Delsarte–Yudin and Cohn–Woo three-point bounds for 11 axes on ℝP² with the Coulomb repulsion 1/r

N = 11 undirected axes in ℝ³ act as classical particles. Two at an angle θ have the distance r = sin θ. The energy E sums 1/r over all 55 pairs, and E₀ is its minimum.

Bounds are rounded outwards (lower ones down, upper ones up). The percentages that pairs and triples leave or close come from the printed bounds.

With t = cos²θ, a pair has f(t) = 1/(1 − t)^(1/2). The zonal polynomials of ℝP² are P₁ = (3t − 1)/2, P₂ = (35t² − 30t + 3)/8, P₃ = (231t³ − 315t² + 105t − 5)/16, P₄ = (6435t⁴ − 12012t³ + 6930t² − 1260t + 35)/128, … By the addition theorem, each structure factor S_k = 1 + (2/11) Σ_pairs P_k(t) is a sum of squares. For h = Σ c_k P_k,
E = 60.5 c₀ − 5.5 h(1) + Σ_pairs (f − h) + 5.5 Σ_(k≥1) c_k S_k,
so E₀ ≥ 60.5 c₀ − 5.5 h(1) if h ≤ f and c₁, c₂, … ≥ 0.

Where should h touch f? The uniform moments are ⟨t^j⟩ = 1/3, 1/5, 1/7, 1/9, … If S₁ to S_m vanished, a particle's 10 partners would have Σ t^j = 11⟨t^j⟩ − 1 = 8/3, 6/5, 4/7, 2/9, … up to j = m. Rule m, the Gauss or Radau quadrature for these sums, puts w partners at each root t of a polynomial. As f's derivatives are nonnegative, its Hermite interpolant there is an h ≤ f. Each has c_k ≥ 0, and proves E₀ ≥ 5.5 Σ w f. The last column is the rule's own 1 + Σ w P_(m+1)(t), which no real configuration can make negative. All entries are calculated from the unrounded t and w.
m | polynomial | t (w) | f(t) | lower bound | S_(m+1)
1 | 15t − 4 | 4/15 (10) | 1.168 | 64.22 | −2.1
2 | t(20t − 9) | 0 (4.07), 9/20 (5.93) | 1.000, 1.348 | 66.355 | −0.45
3 | 175t² − 90t + 3 | 0.036 (4.78), 0.478 (5.22) | 1.018, 1.385 | 66.5189 | 2.6
At m = 4, the rule has a root outside (0, 1). Rule 3 has S₅ = 1.8, S₆ = −1.2, S₇ = 1.8, S₈ = 1.3, S₉ = 1.8. Imposing S_k ≥ 0 up to k = 16 gives 66.5317.

For an explicit h of degree 3, round the nodes to 0.05, 0.05, 0.5, 0.5 (doubled where h is tangent). Calculated unrounded and shown to 6 decimals, f's divided differences are
order 0: 1.025978, 1.025978, 1.414214, 1.414214
order 1: 0.539989, 0.862745, 1.414214
order 2: 0.717236, 1.225486
order 3: 1.129444
h = 1.025978 + 0.539989(t − 0.05) + 0.717236(t − 0.05)² + 1.129444(t − 0.05)²(t − 0.5)
= 0.99936 + 0.527561t + 0.03957t² + 1.129444t³
= 1.344477 + 0.912149 P₁ + 0.361079 P₂ + 0.07823 P₃.
Here f − h = (t − 0.05)²(t − 0.5)² f⁽⁴⁾(ξ)/24 ≥ 0, h(1) = 2.695935 and E₀ ≥ 66.513.

Could real particles follow rule 3? Call its shells A, B. The polynomials ℓ_a = Σ ℓ_ak P_k that are 1 on shell a and 0 on the others are 0.3279 − 1.5062 P₁, 0.6721 + 1.5062 P₁. Sums of their products would be uniform averages, so a pair in shell c, at t, would carry 11 Σ ℓ_ak ℓ_bk P_k(t)/n_k − ℓ_a(1)δ_bc − ℓ_b(1)δ_ac triangles with the other sides a and b, where n_k = 1, 5 counts harmonics. The table uses the unrounded t and ℓ.
ab on c | Gram determinant (best signs) | count
AA on A | 0.906 | 1.312
AB on A | 0.499 | 2.473
BB on A | 0.188 | 2.742
AA on B | 0.499 | 2.269
AB on B | 0.188 | 2.516
BB on B | 0.227 | 1.699
The counts aren't all integers.

For three distinct particles x, y, z let u = x·y, v = x·z, p = y·z − uv and q = (1 − u²)(1 − v²). The zonal polynomials of the azimuths about x become Q₀ = 1, Q₁ = p, Q₂ = 2p² − q, Q₃ = 4p³ − 3pq, Q₄ = 8p⁴ − 8p²q + q², Q₅ = 16p⁵ − 20p³q + 5pq², … Averaged over triples, for i, j of the parity of k, M_k[i, j] = 9⟨u^i v^j Q_k⟩ + ⟨u^(i+j) (1 − u²)^k⟩ is positive semidefinite, by the same addition theorem, and the Gram determinant requires q ≥ p². A semidefinite program adds this up to total degree D, and interval arithmetic verifies its bound.
D | moments | nearest shells t (w) with w > 0.06, uncertified | lower bound | seconds
12 | 33 | 0 (2.6), 0.1 (2.3), 0.4 (0.6), 0.49 (4.5) | 66.5390 | 0.4
16 | 63 | 2×10⁻⁵ (2.1), 0.05 (2.2), 0.23 (0.7), 0.4 (1.8), 0.51 (3.2) | 66.56199 | 1.1
20 | 107 | 0.0005 (1.3), 0.02 (2.4), 0.13 (1), 0.39 (1.9), 0.51 (3.4) | 66.56493 | 11
24 | 168 | …, 0.02 (2.4), 0.12 (1), 0.33 (0.8), 0.43 (1.5), 0.52 (3.1) | 66.56642 | 49
At D = 24 the partners aren't all resolved into sharp shells. Each t is a group's mean, and the rms spread about the means is 0.02.

The best of 1000 numerical descents has, numerically, the point group D5d, 3 kinds of site (5 + 5 + 1) and the Delaunay coordinations 5 (×6), 6 (×5). Its pairs lie at t = 0.00551 (×10), 0.00562 (×5), 0.04135 (×5), 0.11396 (×5), 0.31136 (×5), 0.41819 (×5), 0.48867 (×5), 0.50206 (×10), 0.53908 (×5), where f = 1.003, 1.003, 1.021, 1.062, 1.205, 1.311, 1.398, 1.417, 1.473 (at the unrounded t). Its verified energy gives 66.56642 ≤ E₀ ≤ 66.56906. Random positions average 86.39, so the correlation energy (the amount that the upper bound saves) is 19.82. Pairs alone leave 0.19% of the correlation energy. Triples close 19.5% of that at D = 12, 81.1% at D = 16, 88.9% at D = 20 and 92.9% at D = 24, leaving 0.013%.

At D = 16 the gain over pairs (uncertified) falls to 40% without M₁, 44% without M₂, 60% without M₃ and 88% without M₄. It stays above 95% without any one of q ≥ p², M₀ and M₅. These tests don't cover the other constraints. At D = 24, S₁ to S₇ are 0, 0.00090, 0.026, 2.7, 0.97, 0.17, 0.75 in the relaxed optimum (where 0 means under 10⁻⁴) and 5.6×10⁻⁵, 0.00049, 0.034, 2.7, 0.99, 0.18, 0.73 in the trial. No pair's slack can exceed the gap, so interval bounds on it show that a ground state has every r ≥ 0.4.